Band minimum with Rashba spin–orbit coupling and a Zeeman term, in a centred rectangular lattice with plane group c2mm

A spin-½ particle in the infinite plane has H = p² + 1.5 p₁σy − 1.5 p₂σx + 0.8 σz + V, where p₁ and p₂ are the components of −i∇ along ∇x and across it (on the side of ∇y), and

V = 2.5 C₁ + 2 C₂
C₁ = cos x cos y
C₂ = cos 2x cos 2y

The coordinates are the phases bᵢ·r of the conventional cell's reciprocal basis, so ∇² = ∂x² + 1.5∂y², with energies in units of ħ²b₁²/2m. Reciprocal vectors G = (h, j) have integer entries with h + j even, and |G|² = h² + 1.5j². Bound its least energy E₁ over all Bloch vectors.

Bounds are rounded outwards (lower ones down, upper ones up), and squared distances are rounded up. Percentages come from the printed numbers.

Term by term V ≥ −(2.5×1 + 2×1) = −4.5, and subdividing the cell proves V ≥ v = −2.4. First bound E₀, the least energy of p² + V, whose eigenfunction is positive and so fully symmetric.

function | t = p² | mean square
f₁ = 1 | 0 | 1
f₂ = cos x cos y | 2.5 | 1/4
f₃ = cos 2x | 4 | 1/2
f₄ = cos 2y | 6 | 1/2
f₅ = cos 2x cos 2y | 10 | 1/4
f₆ = cos 3x cos y | 10.5 | 1/4
f₇ = cos x cos 3y | 14.5 | 1/4
f₈ = cos 3x cos 3y | 22.5 | 1/4

C₁f₁ = f₂
C₂f₁ = f₅
Vf₁ = 2.5 f₂ + 2 f₅
C₁f₂ = (1/4) f₁ + (1/4) f₃ + (1/4) f₄ + (1/4) f₅
C₂f₂ = (1/4) f₂ + (1/4) f₆ + (1/4) f₇ + (1/4) f₈
Vf₂ = 0.625 f₁ + 0.5 f₂ + 0.625 f₃ + 0.625 f₄ + 0.625 f₅ + 0.5 f₆ + 0.5 f₇ + 0.5 f₈

Orthogonal to f₁ and f₂, p² + V ≥ t + v ≥ 4 − 2.4 = 1.6. So E = −0.591 is a lower bound if the Schur complement of p² + V − E on f₁ and f₂ is nonnegative. Each other function lowers that by at most the product of its couplings over t + v − E, which leaves [[a, b], [b, c]], with
a = 0.591 − 1/8.191 ≥ 0.4689
c = 0.89775 − 0.1953125/2.191 − 0.1953125/4.191 − (25/256)/8.191 − 0.0625/8.691 − 0.0625/12.691 − 0.0625/20.691 ≥ 0.7349
|b| = |0.625 − 0.3125/8.191| ≤ 0.5869
As a > 0 and ac ≥ b², E₀ ≥ −0.591. From above, f₁ + u f₂ has energy (1.25 u + 0.75 u²)/(1 + 0.25 u²), and u = −0.72 gives E₀ ≤ −0.452. More functions give −0.539 ≤ E₀ ≤ −0.538.

Without V the least energy is min [p² − √(2.25 p² + 0.64)] = −3049/3600, so E₁ ≥ −3.25. Multiplying the minimizing spinor plane wave by that eigenfunction gives E₁ ≤ E₀ − 3049/3600 ≤ −1.38. Completing squares, H = (p₁ + 0.75σy)² + (p₂ − 0.75σx)² − 1.125 + 0.8σz + V. A gauge field, even a matrix one, can't bring the kinetic energy below that of the spinor's modulus, so this diamagnetic inequality gives E₁ ≥ E₀ − 1.125 − 0.8 ≥ −2.47. Or give a share s of p² to the spin terms and the rest to V, and add the two parts' least energies. These rows include the best of s = 0.1, 0.2, …, 0.9:

s | spin part ≥ | lattice part ≥ | E₁ ≥
0.4 | −1.53 | −0.75 | −2.28
0.6 | −1.11 | −0.91 | −2.02
0.8 | −0.94 | −1.16 | −2.10

V's symmetries, with the spin turned to match and time reversed for each reflection, leave 1/4 of the zone, a quadrilateral with corners Γ = (0, 0), (1, 0), (1, 1/6) and (0, 5/6). Keep 82 spinor waves, and use H ≥ p² − 1.5 |p| − 3.2 on the rest, with |p| ≥ |G| − max |k|, in a Schur complement at energy 1.1, to get a lower matrix. Cut the domain into cells, and let μ be the lower matrix's least eigenvalue at k, which is at most the lowest band there. For any point c, μ − |k − c|² is concave in k, so its least value at the corners bounds the whole cell. With rounded entries, eight triangles give E₁ ≥ −1.81:

corners | μ there | c | squared distance to c | least difference
Γ, (1/2, 0), (1/2, 1/12) | −1.62, −1.66, −1.66 | (0.29, 0.04) | 0.09, 0.05, 0.05 | −1.71
Γ, (1/2, 1/12), (1/4, 1/4) | −1.62, −1.66, −1.64 | (0.29, 0.05) | 0.09, 0.05, 0.07 | −1.71
Γ, (1/2, 1/2), (0, 5/12) | −1.62, −1.67, −1.66 | (0.27, 0.27) | 0.19, 0.14, 0.11 | −1.81
(0, 5/12), (1/2, 1/2), (0, 5/6) | −1.66, −1.67, −1.68 | (0.21, 0.64) | 0.12, 0.12, 0.11 | −1.79
(1/4, 1/4), (1/2, 1/12), (1/2, 1/2) | −1.64, −1.66, −1.67 | (0.5, 0.3) | 0.07, 0.08, 0.06 | −1.74
(1/2, 0), (1, 0), (1/2, 1/12) | −1.66, −1.68, −1.66 | (0.77, 0.04) | 0.08, 0.06, 0.08 | −1.74
(1/2, 1/12), (1, 0), (1, 1/6) | −1.66, −1.68, −1.68 | (0.78, 0.08) | 0.08, 0.06, 0.06 | −1.74
(1/2, 1/12), (1, 1/6), (1/2, 1/2) | −1.66, −1.68, −1.67 | (0.73, 0.3) | 0.13, 0.10, 0.12 | −1.79

Ritz's value at (1, 1/6) gives E₁ ≤ −1.67547. The slack is the distance to the best upper bound, as a share of E₀ − E₁ ≈ 1.14. Now bisect the worst cell repeatedly, each half keeping its parent's bound if that is better. Here the corner values and distances aren't rounded.

method | E₁ ≥ | slack | time
diamagnetic | −2.47 | 70% | –
sharing, s = 0.6 | −2.02 | 30% | –
two triangles | −2.11 | 38% | 14 ms
eight triangles | −1.80 | 11% | 82 ms
30 triangles | −1.696 | 1.8% | 0.3 s
120 triangles | −1.6771 | 0.14% | 1.3 s
500 triangles | −1.67592 | 0.039% | 5.7 s

So −1.67592 ≤ E₁ ≤ −1.67547. At Γ the band is at least −1.612, so the minimum isn't there. The spin terms gain between 1.34 and 1.35 times what they do without V. At other couplings:

spin–orbit terms times | E₀ − E₁ | without V | a near-best k
0.5 | [0.85, 0.86] | 0.80 | (0, 0)
1 | [1.13, 1.14] | 0.85 | (1.00, 0.17)
1.5 | [1.86, 1.88] | 1.39 | (1.00, 0)